The order of the low levels of BeHeH⁵⁺ (line with spacings R and 3R/2, R = 1 bohr)

Two electrons move in the continuum around fixed nuclei: H, Be and He lie on a line in that order, with spacings R and 3R/2, where R = 1. In atomic units Ĥ = h₁ + h₂ + 1/r₁₂, with h = −∇²/2 − 1/r_H − 4/r_Be − 2/r_He. Energies omit the nuclear repulsion, 4/1 + 8/1.5 + 2/2.5 ≈ 10.133. The point group is C∞v, of whose rotations about the z axis only multiples of 45° are used to sort the states. Levels are numbered 1¹Σ⁺, 2¹Σ⁺, … in each sector. How much of their order can be proved?

Bounds are rounded outwards (lower ones down, upper ones up). Gaps come from the printed numbers.

The states of h below −1.09 are counted by the eigenvalues above 1 of its Birman–Schwinger kernel. Expanding that in 1950 Sturmians, with a bound on the rest, shows that eigenvalue number 32 is at most 0.976, so there are only 31: 11×σ + 6×π + 3×δ + φ. Gaussian orbitals |i⟩ approximate those, and 6×σ + 3×π + δ more allow for correlation. Bounds on their residuals prove h ≥ Σ eᵢ|i⟩⟨i| − 1.09(1 − P), where P projects on all 45. These are the main ones used below, with their radius about the centre of charge, their mean inverse distance from each kind of centre (which shows where they sit) and their e:

orbital | √⟨r²⟩ | ⟨1/r_H⟩ | ⟨1/r_Be⟩ | ⟨1/r_He⟩ | e
1σ | 0.520 | 1.01 | 4.00 | 0.67 | −10.341
2σ | 1.21 | 0.54 | 0.89 | 1.88 | −5.206
3σ | 1.41 | 1.58 | 1.19 | 0.56 | −4.224
1π | 1.19 | 0.75 | 1.12 | 0.63 | −3.926
4σ | 1.5 | 0.59 | 0.99 | 1.05 | −3.231
2π | 1.8 | 0.57 | 0.66 | 0.71 | −2.574
5σ | 2.2 | 0.53 | 0.62 | 0.68 | −2.427
1δ | 2.0 | 0.50 | 0.60 | 0.49 | −2.216
3π | 2.5 | 0.50 | 0.60 | 0.41 | −2.059
6σ | 2.7 | 0.64 | 0.61 | 0.34 | −2.032

Without repulsion a configuration has its bare energy, the sum of its e. A state with an electron outside P is only known to lie above −10.341 − 1.09 = −11.431, a ceiling on every bound from these orbitals. Bazley's projection restores part of the repulsion: by Cauchy–Schwarz, 1/r₁₂ is at least the operator that is (Q r₁₂ Q)⁻¹ on a set Q of configurations and 0 elsewhere, so that replacement lowers every level. Here Q holds all 2025 products, and the true Ĥ in the same space gives upper bounds (22 s). Each gap is relative to the level's distance below the one-electron ion at −10.336.

level | leading configuration (uncertified) | its bare energy | lower | upper | gap
1¹Σ⁺ | (1σ)² 98% | −10.341 − 10.341 = −20.682 | −18.519 | −18.320 | 2.5%
1³Σ⁺ | 1σ 2σ 98% | −10.341 − 5.206 = −15.547 | −14.782 | −14.771 | 0.25%
2¹Σ⁺ | 1σ 2σ 97% | −10.341 − 5.206 = −15.547 | −14.725 | −14.701 | 0.55%
2³Σ⁺ | 1σ 3σ 98% | −10.341 − 4.224 = −14.565 | −13.665 | −13.644 | 0.63%
3¹Σ⁺ | 1σ 3σ 95% | −10.341 − 4.224 = −14.565 | −13.520 | −13.462 | 1.9%
1³Π | 1σ 1π 97% | −10.341 − 3.926 = −14.267 | −13.339 | −13.319 | 0.67%
1¹Π | 1σ 1π 94% | −10.341 − 3.926 = −14.267 | −13.249 | −13.210 | 1.4%
3³Σ⁺ | 1σ 4σ 97% | −10.341 − 3.231 = −13.572 | −12.814 | −12.791 | 0.94%
4¹Σ⁺ | 1σ 4σ 91% | −10.341 − 3.231 = −13.572 | −12.734 | −12.687 | 2.0%
2³Π | 1σ 2π 96% | −10.341 − 2.574 = −12.915 | −12.313 | −12.294 | 0.97%
2¹Π | 1σ 2π 95% | −10.341 − 2.574 = −12.915 | −12.302 | −12.279 | 1.2%
4³Σ⁺ | 1σ 5σ 92% | −10.341 − 2.427 = −12.768 | −12.249 | −12.235 | 0.74%
5¹Σ⁺ | 1σ 5σ 86% | −10.341 − 2.427 = −12.768 | −12.226 | −12.203 | 1.2%
1³Δ | 1σ 1δ 95% | −10.341 − 2.216 = −12.557 | −12.005 | −11.988 | 1.0%
1¹Δ | 1σ 1δ 95% | −10.341 − 2.216 = −12.557 | −12.004 | −11.986 | 1.1%
5³Σ⁺ | 1σ 6σ 92% | −10.341 − 2.032 = −12.373 | −11.890 | −11.872 | 1.2%
3³Π | 1σ 3π 91% | −10.341 − 2.059 = −12.400 | −11.890 | −11.869 | 1.4%

The same calculation puts every other level at −11.861 or above, so exactly 5·1 + 3·2 + 5·3 + 4·6 = 50 states lie lower, counting each level's spin and spatial degeneracy. The proved order is 1¹Σ⁺ < 1³Σ⁺ < 2¹Σ⁺ < 2³Σ⁺ < 3¹Σ⁺ < 1³Π < 1¹Π < 3³Σ⁺ < 4¹Σ⁺ < {2³Π, 2¹Π} < 4³Σ⁺ < 5¹Σ⁺ < {1³Δ, 1¹Δ} < {5³Σ⁺, 3³Π}, with overlapping enclosures in braces.

Separate Temple–Lehmann bounds with correlated Gaussians narrow 1¹Σ⁺ to [−18.33147153, −18.33146210], 1³Σ⁺ to [−14.772158, −14.771988] and 1³Π to [−13.322884, −13.322233].

Where one configuration makes up at least half of both a triplet and a singlet of the same symmetry, the best of these enclosures test Hund's rule. The means are those of the pure configuration in each spin:

configuration | levels | ⟨r₁₂⟩ | ⟨1/r₁₂⟩ | singlet − triplet | lower level
1σ 2σ | 1³Σ⁺, 2¹Σ⁺ | 1.43, 1.38 | 0.803, 0.900 | [0.046988, 0.071158] | triplet
1σ 3σ | 2³Σ⁺, 3¹Σ⁺ | 1.25, 1.19 | 0.940, 1.16 | [0.124, 0.203] | triplet
1σ 1π | 1³Π, 1¹Π | 1.20, 1.12 | 0.996, 1.17 | [0.073233, 0.112884] | triplet
1σ 4σ | 3³Σ⁺, 4¹Σ⁺ | 1.51, 1.48 | 0.801, 0.948 | [0.057, 0.127] | triplet
1σ 2π | 2³Π, 2¹Π | 1.82, 1.82 | 0.641, 0.660 | [−0.008, 0.034] | undecided
1σ 5σ | 4³Σ⁺, 5¹Σ⁺ | 2.18, 2.17 | 0.574, 0.618 | [0.009, 0.046] | triplet
1σ 1δ | 1³Δ, 1¹Δ | 1.93, 1.93 | 0.599, 0.606 | [−0.016, 0.019] | undecided